The magnetization curve of the spin-(½, ½, ½, 1, ½) Heisenberg chain of bow ties

Each cell n ∈ ℤ has spins aₙ, bₙ, cₙ, dₙ and fₙ of lengths ½, ½, ½, 1 and ½ (ħ = 1), and

H = H₀ − h Sᶻ_total, with H₀ = Σₙ [aₙ·cₙ + bₙ·cₙ + cₙ·dₙ + cₙ·fₙ + 2 (aₙ·bₙ + dₙ·fₙ) + dₙ·aₙ₊₁ + fₙ·bₙ₊₁].

Bound M, the ground state's Sᶻ per cell, for h ≥ 0.

Bounds on energies, M and h are rounded outwards (lower ones down, upper ones up). Widths come from the printed bounds.

Let e(h) be the ground-state energy per cell. At h = 2.4, the translates of

K = a₂·c₂ + b₂·c₂ + c₁·d₁ + c₁·f₁ + 2 a₂·b₂ + 2 d₁·f₁ + d₁·a₂ + f₁·b₂ − 2.4 aᶻ₂ − 2.4 bᶻ₂ − 1.1 cᶻ₁ − 1.3 cᶻ₂ − 2.4 dᶻ₁ − 2.4 fᶻ₁

add up to H. The lowest sectors of K begin at −4.344 for total Sᶻ = −½ (25 states), −5.624 for ½ (25), −6.130 for 3/2 (16) and −5.624 for 5/2 (6). So e(2.4) ≥ −6.130.

Below, L ≤ e comes in the same way from clusters of up to nine spins, with the best added operator that cancels between translates. These are separate certificates, which are not printed, and L(2.4) = −6.10867 improves on the bound from K. A matrix-product state with ⟨H₀⟩ ≤ ε and magnetization m (both rounded safely) gives e ≤ U = ε − hm, rounded up. Reversing all spins shows that M ≥ 0 for h > 0. A ground state at h is a trial state at h′, so (h′ − h)M ≤ U(h) − L(h′), and the best h′ on each side gives the last column. A cluster certificate proves M = 3 for h > 4.327.

h | ε | m | U | L | proved M
0 | −4.6298 | 0 | −4.6298 | −4.6318 | within ±0.0063
0.4 | −4.6298 | 0 | −4.6298 | −4.6323 | 0 to 0.061
0.8 | −4.4291 | 0.2596 | −4.6367 | −4.654 | 0.01 to 0.68
1.2 | −3.70818 | 1 | −4.90818 | −4.90865 | 0.63 to 1.01
1.6 | −3.70818 | 1 | −5.30818 | −5.3086 | 0.9988 to 1.0007
2 | −3.70818 | 1 | −5.70818 | −5.7086 | 0.9994 to 1.0013
2.4 | −3.70818 | 1 | −6.10818 | −6.10867 | 0.9996 to 1.0041
2.8 | −3.7081 | 1 | −6.5081 | −6.5098 | 0.99 to 1.80
3.2 | −0.82407 | 2 | −7.22407 | −7.22412 | 1.78 to 2.01
3.6 | −0.82407 | 2 | −8.02407 | −8.02409 | 1.99987 to 2.00003
4 | −0.82407 | 2 | −8.82407 | −8.82408 | 1.99 to 2.19
4.4 | 3.5 | 3 | −9.7 | −9.7 | 3

The trial energy −4.6298 exceeds L(0.4) by at most 0.0025, so M ≤ 0.0025/(0.4 − h) below 0.4. For 0 < h ≤ 0.3, this keeps M within 0 to 0.025. The trial state at h = 0 has, averaged over n, ⟨aₙ·cₙ⟩ = −0.005, ⟨bₙ·cₙ⟩ = −0.025, ⟨cₙ·dₙ⟩ = −0.953, ⟨cₙ·fₙ⟩ = 0.247, ⟨aₙ·bₙ⟩ = −0.636, ⟨dₙ·fₙ⟩ = −0.927, ⟨dₙ·aₙ₊₁⟩ = −0.496 and ⟨fₙ·bₙ₊₁⟩ = −0.270.

The trial energy −3.70818 − h exceeds L(1.2) by at most 0.00047 and L(2.8) by at most 0.00162, so 1 − 0.00047/(h − 1.2) ≤ M ≤ 1 + 0.00162/(2.8 − h) in between. For 1.6 ≤ h ≤ 2.4, this keeps M within 0.9988 to 1.0041, where 1 is 1/3 of saturation. The trial state at h = 1.2 has, averaged over n, ⟨aᶻₙ⟩ = −0.157, ⟨bᶻₙ⟩ = 0.245, ⟨cᶻₙ⟩ = 0.485, ⟨dᶻₙ⟩ = 0.597, ⟨fᶻₙ⟩ = −0.169, ⟨aₙ·cₙ⟩ = −0.167, ⟨bₙ·cₙ⟩ = 0.162, ⟨cₙ·dₙ⟩ = 0.255, ⟨cₙ·fₙ⟩ = −0.075, ⟨aₙ·bₙ⟩ = −0.567, ⟨dₙ·fₙ⟩ = −0.946, ⟨dₙ·aₙ₊₁⟩ = −0.596 and ⟨fₙ·bₙ₊₁⟩ = −0.261.

The trial energy −0.82407 − 2h exceeds L(3.2) by at most 0.00005 and L(4) by at most 0.00001, so 2 − 0.00005/(h − 3.2) ≤ M ≤ 2 + 0.00001/(4 − h) in between. For 3.4 ≤ h ≤ 3.8, this keeps M within 1.99975 to 2.00005, where 2 is 2/3 of saturation. The trial state at h = 3.2 has, averaged over n, ⟨aᶻₙ⟩ = 0.354, ⟨bᶻₙ⟩ = 0.405, ⟨cᶻₙ⟩ = 0.499, ⟨dᶻₙ⟩ = 0.710, ⟨fᶻₙ⟩ = 0.032, ⟨aₙ·cₙ⟩ = 0.171, ⟨bₙ·cₙ⟩ = 0.207, ⟨cₙ·dₙ⟩ = 0.339, ⟨cₙ·fₙ⟩ = 0.030, ⟨aₙ·bₙ⟩ = 0.012, ⟨dₙ·fₙ⟩ = −0.634, ⟨dₙ·aₙ₊₁⟩ = −0.082 and ⟨fₙ·bₙ₊₁⟩ = −0.242.

At h = 2, the rows 1.2 and 2.4 give (−4.90865 + 5.70818)/0.8 ≤ M ≤ (−5.70818 + 6.10867)/0.4. That interval depends on the cluster (a run of sites in the order a₁, b₁, c₁, d₁, f₁, a₂, …) as follows.

best of up to three clusters of each length, by the sum of both L | L(1.2) | L(2.4) | M(2) | width, as a part of saturation | time
c₁…c₂ | −4.9128 | −6.13 | 0.994 to 1.055 | 2.0% | 0.1 s
b₁…c₂ | −4.9124 | −6.1178 | 0.994 to 1.025 | 1.0% | 0.2 s
a₁…c₂ | −4.9114 | −6.10896 | 0.9959 to 1.0020 | 0.20% | 0.5 s
first table (up to 9 spins) | −4.90865 | −6.10867 | 0.9994 to 1.0013 | 0.063% | 9 s

The rounded table can't prove an exactly flat plateau, but it limits how wide one can be. A state of magnetization M has ⟨H₀⟩ ≥ L + hM for every row of the first table. To be a ground state it must lie at or below every trial energy, which is possible only between the fields listed here for chosen values of M, and in any case not beyond the saturation bound 4.327.

M | ⟨H₀⟩ ≥ | lowest h | highest h
0 | −4.6318 | 0 | (−4.4291 + 4.6318)/0.2596 ≤ 0.79
1 | −3.7086 | (−3.7086 + 4.4291)/(1 − 0.2596) ≥ 0.97 | (−0.82407 + 3.7086)/(2 − 1) ≤ 2.89
2 | −0.82408 | (−0.82408 + 3.70818)/(2 − 1) ≥ 2.88 | (3.5 + 0.82408)/(3 − 2) ≤ 4.33